Flux 0 or π in the Hubbard model with exchange on the distorted diamond chain

Spin-½ electrons move on an infinite one-dimensional lattice with sites A, B and C in each cell. Each cell's bonds, with the far end's cell offset in brackets, are of two types:
  α (strong sides): A–B, C–A(1), with t = 1, J = −1
  β (weak sides): A–C, B–A(1), with t = 0.8, J = −0.64
Coordination numbers are 4 for A, and 2 for B and C.

  H = Σ_bonds [−t T_ij + J S_i·S_j] + Σ_sites U d_i,

with T_ij = Σ_σ (c†_iσ c_jσ + h.c.), n_i = n_i↑ + n_i↓, d_i = n_i↑ n_i↓ and S_i the spin at i. Here U = 16. In a second model t has the opposite sign on A–B, in every cell. Which has the lower ground-state energy per site e, at n = 1/6, 1/3, 2/3, 5/6 and 1 electrons per site?

Bounds are rounded outwards (lower ones down, upper ones up), and a tiny safety margin can shift even round values. Gaps come from the printed numbers.

Only the product of signs around a ring matters. The mean diagonal element of the k-th power of the matrix −t_ij sums closed walks of k steps. For k = 2 to 6 it is 164/75, 0, 10.5856, 0 and 2677136/46875 in the first model, and 164/75, 0, 13448/1875, 0 and 1102736/46875 in the second, so rings of four sites tell them apart.

Lower bounds come from Anderson's argument. In a symmetry-averaged state equivalent terms have equal means, so one cell of H − μ Σ n_i has the same mean as any cluster operator h with the same total coefficient for each type of term. That mean is at least the lowest level of h over all particle numbers. The equivalent sites are B ~ C. In the second model the symmetries may change signs of c, so within a type a hopping on a reversed bond counts with a minus sign. The coefficients are optimized on the sites A0 B0 C0 A1, and then on A0 B0 C0 A1 B1 C1 A2, there with T_ij and S_i·S_j allowed on further pairs, in 1 s a point. Sites are named by position, so B1 is site B of cell 1. Upper bounds are from matrix-product states of bond dimension up to 56. The gap between the two is given relative to the energy that the upper bound gains over uncorrelated sites, filled at random so as to minimize just the on-site terms. These have energy 0.

For the first model at n = 2/3, with sites numbered from 1 as listed, the coefficients on four sites, at μ = 0.394, round to
  h = −2(T_12 + T_34)/2 − 1.6(T_13 + T_24)/2 − 2(S_1·S_2 + S_3·S_4)/2 − 1.28(S_1·S_3 + S_2·S_4)/2 + 16(d_1 + d_4)/2 + 32(d_2 + d_3)/2 − 0.394(n_1 + n_4)/2 − 0.788(n_2 + n_3)/2.
With 0, 1, 2, … electrons the lowest levels are about 0.00, −2.10, −3.099, −3.099, −2.00, 5.82, 14.01, 29.63, 45.64. The proved minimum gives e ≥ [−3.0995 + 0.394 × 2]/3 = −0.7705.

For the second, the coefficients on four sites, at μ = 1.26, round to
  h = T_12 − T_34 − 0.8 T_13 − 0.8 T_24 − S_1·S_2 − S_3·S_4 − 0.64 S_1·S_3 − 0.64 S_2·S_4 + 8 d_1 + 8 d_4 + 16 d_2 + 16 d_3 − 0.63 n_1 − 0.63 n_4 − 1.26 n_2 − 1.26 n_3.
The levels are about 0.00, −2.26, −4.622, −4.620, −4.600, 2.96, 10.52, 25.48, 40.44. The proved minimum gives e ≥ [−4.6220 + 1.26 × 2]/3 ≥ −0.7007. A separate certificate, not shown, has less rounded coefficients, and its own minimum over all particle numbers gives −0.7004.

The table's other lower bounds, including all those on 7 sites, come from separate certificates that are not shown. Unless stated otherwise, what follows uses the better lower bound in each row.
n | model | lower bound, 4 sites | lower bound, 7 sites | upper bound | gap
1/6 | first | −0.4244 | −0.4041 | −0.3863 | 4.6%
1/6 | second | −0.3131 | −0.3102 | −0.3080 | 0.71%
1/3 | first | −0.6877 | −0.6345 | −0.6040 | 5.0%
1/3 | second | −0.6261 | −0.6203 | −0.6202 | 0.016%
2/3 | first | −0.7705 | −0.6759 | −0.6427 | 5.2%
2/3 | second | −0.7004 | −0.6924 | −0.6922 | 0.029%
5/6 | first | −0.5966 | −0.5752 | −0.5565 | 3.4%
5/6 | second | −0.4882 | −0.4829 | −0.4788 | 0.86%
1 | first | −0.2734 | −0.2734 | −0.2733 | 0.037%
1 | second | −0.2734 | −0.2734 | −0.2733 | 0.037%

The second energy minus the first lies, at
  n = 1/6: between −0.3102 + 0.3863 = 0.0761 and −0.3080 + 0.4041 = 0.0961, so the first model is lower.
  n = 1/3: between −0.6203 + 0.6040 = −0.0163 and −0.6202 + 0.6345 = 0.0143, so these bounds do not decide. The trial energies differ by −0.0162.
  n = 2/3: between −0.6924 + 0.6427 = −0.0497 and −0.6922 + 0.6759 = −0.0163, so the second model is lower.
  n = 5/6: between −0.4829 + 0.5565 = 0.0736 and −0.4788 + 0.5752 = 0.0964, so the first model is lower.
  n = 1: between −0.2734 + 0.2733 = −0.0001 and −0.2733 + 0.2734 = 0.0001, so these bounds do not decide. The trial energies agree as printed.
The 4-site bounds already decide n = 1/6 and 5/6. By continuity the two energies cross between n = 1/6 and 2/3, and between n = 2/3 and 5/6.